The magnetization curve of a spin-(½, 1, ½, ½) Heisenberg strip with four sites, one square and one pendant spin per cell

Each cell n ∈ ℤ has spins aₙ, bₙ, cₙ and dₙ of lengths ½, 1, ½ and ½ (ħ = 1), and

H = H₀ − h Sᶻ_total, with H₀ = Σₙ [aₙ·bₙ + bₙ·aₙ₊₁ + aₙ·cₙ + cₙ·aₙ₊₁ + cₙ·dₙ].

Bound M, the ground state's Sᶻ per cell, for h ≥ 0.

Bounds on energies, M and h are rounded outwards (lower ones down, upper ones up). Widths come from the printed bounds.

Let e(h) be the ground-state energy per cell. At h = 2.4, the translates of

K = 0.75 a₁·b₁ + 0.25 a₂·b₂ + b₁·a₂ + 0.75 a₁·c₁ + 0.25 a₂·c₂ + c₁·a₂ + c₁·d₁ − 1.25 aᶻ₁ − 1.15 aᶻ₂ − 2.25 bᶻ₁ − 0.15 bᶻ₂ − 2.25 cᶻ₁ − 0.15 cᶻ₂ − 2.4 dᶻ₁

add up to H. The lowest sectors of K begin at −4.970 for total Sᶻ = ½ (66 states), −5.198 for 3/2 (47), −5.401 for 5/2 (23) and −5.397 for 7/2 (7). So e(2.4) ≥ −5.401.

Below, L ≤ e comes in the same way from clusters of up to nine spins, with the best added operator that cancels between translates. These are separate certificates, which are not printed, and L(2.4) = −5.3592 improves on the bound from K. A matrix-product state with ⟨H₀⟩ ≤ ε and magnetization m (both rounded safely) gives e ≤ U = ε − hm, rounded up. Reversing all spins shows that M ≥ 0 for h > 0. A ground state at h is a trial state at h′, so (h′ − h)M ≤ U(h) − L(h′), and the best h′ on each side gives the last column. A cluster certificate proves M = 2.5 for h > 4.057.

h | ε | m | U | L | proved M
0 | −2.4489 | 0.5 | −2.4489 | −2.507 | within ±0.58
0.4 | −2.4489 | 0.5 | −2.6489 | −2.68 | 0.35 to 0.85
0.8 | −1.93 | 1.2831 | −2.9564 | −2.988 | 0.69 to 1.51
1.2 | −1.7513 | 1.5 | −3.5513 | −3.565 | 1.408 to 1.507
1.6 | −1.7513 | 1.5 | −4.1513 | −4.1601 | 1.465 to 1.510
2 | −1.7513 | 1.5 | −4.7513 | −4.7585 | 1.482 to 1.520
2.4 | −1.7513 | 1.5 | −5.3513 | −5.3592 | 1.489 to 1.545
2.8 | −1.7513 | 1.5 | −5.9513 | −5.969 | 1.49 to 1.81
3.2 | −0.8033 | 1.8197 | −6.6263 | −6.674 | 1.64 to 1.99
3.6 | −0.111 | 2.0232 | −7.3945 | −7.422 | 1.80 to 2.20
4 | 1.0831 | 2.3348 | −8.2561 | −8.271 | 2.08 to 2.49
4.4 | 1.75 | 2.5 | −9.25 | −9.25 | 2.5

The trial states stay at m ≈ 1/2 (1/5 of saturation) from h = 0 to 0.4, but with U − L up to 0.0581 there, M is held only loosely. The trial state at h = 0 has, averaged over n, ⟨aᶻₙ⟩ = −0.304, ⟨bᶻₙ⟩ = 0.807, ⟨cᶻₙ⟩ = 0.240, ⟨dᶻₙ⟩ = −0.243, ⟨aₙ·bₙ⟩ = −0.683, ⟨bₙ·aₙ₊₁⟩ = −0.683, ⟨aₙ·cₙ⟩ = −0.233, ⟨cₙ·aₙ₊₁⟩ = −0.233 and ⟨cₙ·dₙ⟩ = −0.617.

The trial energy −1.7513 − 1.5h exceeds L(1.2) by at most 0.0137 and L(2.8) by at most 0.0177, so 1.5 − 0.0137/(h − 1.2) ≤ M ≤ 1.5 + 0.0177/(2.8 − h) in between. For 1.6 ≤ h ≤ 2.4, this keeps M within 1.465 to 1.545, where 3/2 is 3/5 of saturation. The trial state at h = 1.2 has, averaged over n, ⟨aᶻₙ⟩ = −0.332, ⟨bᶻₙ⟩ = 0.904, ⟨cᶻₙ⟩ = 0.431, ⟨dᶻₙ⟩ = 0.498, ⟨aₙ·bₙ⟩ = −0.632, ⟨bₙ·aₙ₊₁⟩ = −0.632, ⟨aₙ·cₙ⟩ = −0.345, ⟨cₙ·aₙ₊₁⟩ = −0.345 and ⟨cₙ·dₙ⟩ = 0.201.

At h = 2, the rows 1.2 and 2.4 give (−3.565 + 4.7513)/0.8 ≤ M ≤ (−4.7513 + 5.3592)/0.4. That interval depends on the cluster (a run of sites in the order a₁, b₁, c₁, d₁, a₂, …) as follows. The row a₁…c₂ beats the −5.401 of K on the same cluster, because K has only simple weights and no other added operator.

best of up to three clusters of each length, by the sum of both L | L(1.2) | L(2.4) | M(2) | width, as a part of saturation | time
a₁…a₂ | −3.859 | −5.45 | 1.11 to 1.75 | 26% | 0.1 s
a₁…b₂ | −3.743 | −5.422 | 1.26 to 1.68 | 17% | 0.3 s
a₁…c₂ | −3.599 | −5.392 | 1.44 to 1.61 | 6.8% | 0.5 s
a₁…d₂ | −3.591 | −5.391 | 1.45 to 1.60 | 6.0% | 2 s
first table (up to 9 spins) | −3.565 | −5.3592 | 1.482 to 1.520 | 1.5% | 9 s

The rounded table can't prove an exactly flat plateau, but it limits how wide one can be. A state of magnetization M has ⟨H₀⟩ ≥ L + hM for every row of the first table. To be a ground state it must lie at or below every trial energy, which is possible only between the fields listed here for chosen values of M.

M | ⟨H₀⟩ ≥ | lowest h | highest h
1/2 | −2.48 | 0 | (−1.93 + 2.48)/(1.2831 − 0.5) ≤ 0.71
3/2 | −1.7585 | (−1.7585 + 1.93)/(1.5 − 1.2831) ≥ 0.79 | (−0.8033 + 1.7585)/(1.8197 − 1.5) ≤ 2.99